Closed-walk bounds for the Kitaev model on a bond-depleted honeycomb lattice, K = (2, 1, 3)

Spins 1/2, with their three Pauli matrices Γ, sit on an infinite honeycomb lattice with 1/9 of its bonds removed. Its 2D cell has six sites (A1 to A4, B1, B2), and A4(−1,1) is A4 shifted by (−1,1) cells. Each cell's eight bonds form three symmetry classes:
class 1, K₁ = 2: A1–A4(−1,1), A2–A3(0,−1) (making dimers)
class 2, K₂ = 1: A1–B1, A2–B1, A3–B2, A4–B2 (making three-site paths)
class 3, K₃ = 3: A1–A3, A2–A4 (making dimers)
A site uses a different Γ for each of its bonds in H = Σ K ΓᵢΓⱼ. Bound the ground-state energy per site, e, without assuming a flux sector.

Bounds are rounded outwards (lower ones down, upper ones up). Gaps come from the printed bounds.

Kitaev's mapping turns H into free Majorana fermions with conserved bond signs uᵢⱼ = −uⱼᵢ = ±1. For the best signs, e = −⟨|ε|⟩/2, averaged over the eigenvalues ε of Mᵢⱼ = iKuᵢⱼ. Row sums show |ε| ≤ 6. The moments μₙ = ⟨εⁿ⟩ count closed walks, and odd loops cancel against their reverses. Let w₁, w₂ be the mean product of iu around these loops, from −1 (π flux) to 1:
w₁: A1–A3–B2–A4–A2–B1, one hexagon a cell
w₂: A1–A3–A2(0,1)–B1(0,1)–A1(0,1)–A4(−1,2)–A2(−1,2)–A3(−1,1)–B2(−1,1)–A4(−1,1), one decagon a cell
With ΣK² = 14 at A1 and 2 at B1,
  μ₂ = 10
  μ₄ = 198
  μ₆ = 4436 + 18w₁
  μ₈ = 104966 + 912w₁
  μ₁₀ = 2561340 + 35850w₁ + 480w₂

Cauchy–Schwarz gives e ≥ −√μ₂/2 ≥ −1.5812. An even polynomial that touches t = |ε| from above at 3/2 and 5 uses more:
  44775 + 26191t² − 992t⁴ + 16t⁶ − 65910t = (2t − 3)²(t − 5)²(199 + 52t + 4t²) ≥ 0.
Averaging gives 65910⟨|ε|⟩ ≤ 181245 + 288w₁, which is at most 181533, at w₁ = 1. So e ≥ −60511/43940 > −1.3772.

For a trial sector, take u = 1 along each bond as listed, but −1 on A1–A4(−1,1), repeated in every cell. Then w₁ = 1 and w₂ = 1, and this sector has μ₄ = 198 and μ₆ = 4454. Hölder's inequality gives e ≤ −√(μ₂³/μ₄)/2 ≤ −1.1236, and polynomials under |ε| of degree 8, 12, 16, 20 and 60 give −1.2166, −1.2461, −1.2618, −1.2728 and −1.3027. An uncertified band sum is −1.3039.

Any even polynomial above |ε| on [0, 6] bounds e from below once every loop is given its worst flux. A linear program picks one of each degree, and Sturm's theorem checks it. The last two columns describe the uncertified optimum, and like the gap they use the loop relations.
degree | loop types | e ≥ | with loop relations | relative gap to −1.3027 | touches at t | w₁, w₂
2 | 0 | −1.5812 | −1.5812 | 21% | 3.2 | –
4 | 0 | −1.4699 | −1.4699 | 13% | 2.5, 6.0 | –
6 | 1 | −1.3739 | −1.3739 | 5.5% | 1.5, 4.8 | 1
8 | 1 | −1.3575 | −1.3575 | 4.2% | 1.4, 4.6, 6.0 | 1
10 | 2 | −1.3327 | −1.3327 | 2.3% | 1.0, 3.6, 5.0 | 1, 1
12 | 3 | −1.3274 | −1.3267 | 1.8% | 0.9, 3.4, 5.0, 6.0 | 1, −1
14 | 6 | −1.3179 | −1.3168 | 1.1% | 0.8, 2.8, 4.4, 5.2 | 1, 1
16 | 7 | −1.3156 | −1.3143 | 0.89% | 0.7, 2.7, 4.3, 5.1, 6.0 | 1, 1
18 | 14 | −1.3115 | −1.3102 | 0.58% | 0.7, 2.4, 3.7, 4.7, 5.2 | 1, 1
20 | 23 | −1.3105 | −1.3091 | 0.49% | 0.6, 2.3, 3.6, 4.6, 5.2, 6.0 | 1, 1
The 440 loop relations at degree 20 are the linear inequalities that follow when two loops' signs fix that of a third.

The best lower bound is the table's entry for degree 20 with loop relations, from a separate polynomial that isn't printed. So −1.3091 ≤ e ≤ −1.3027. At degree 20 with the loop relations, w₁ ≤ 0.46 would force e ≥ −1.3026, so over 73% of those hexagons have zero flux. The 0.0064 between the bounds is too wide for this energy argument to fix the sign of w₂.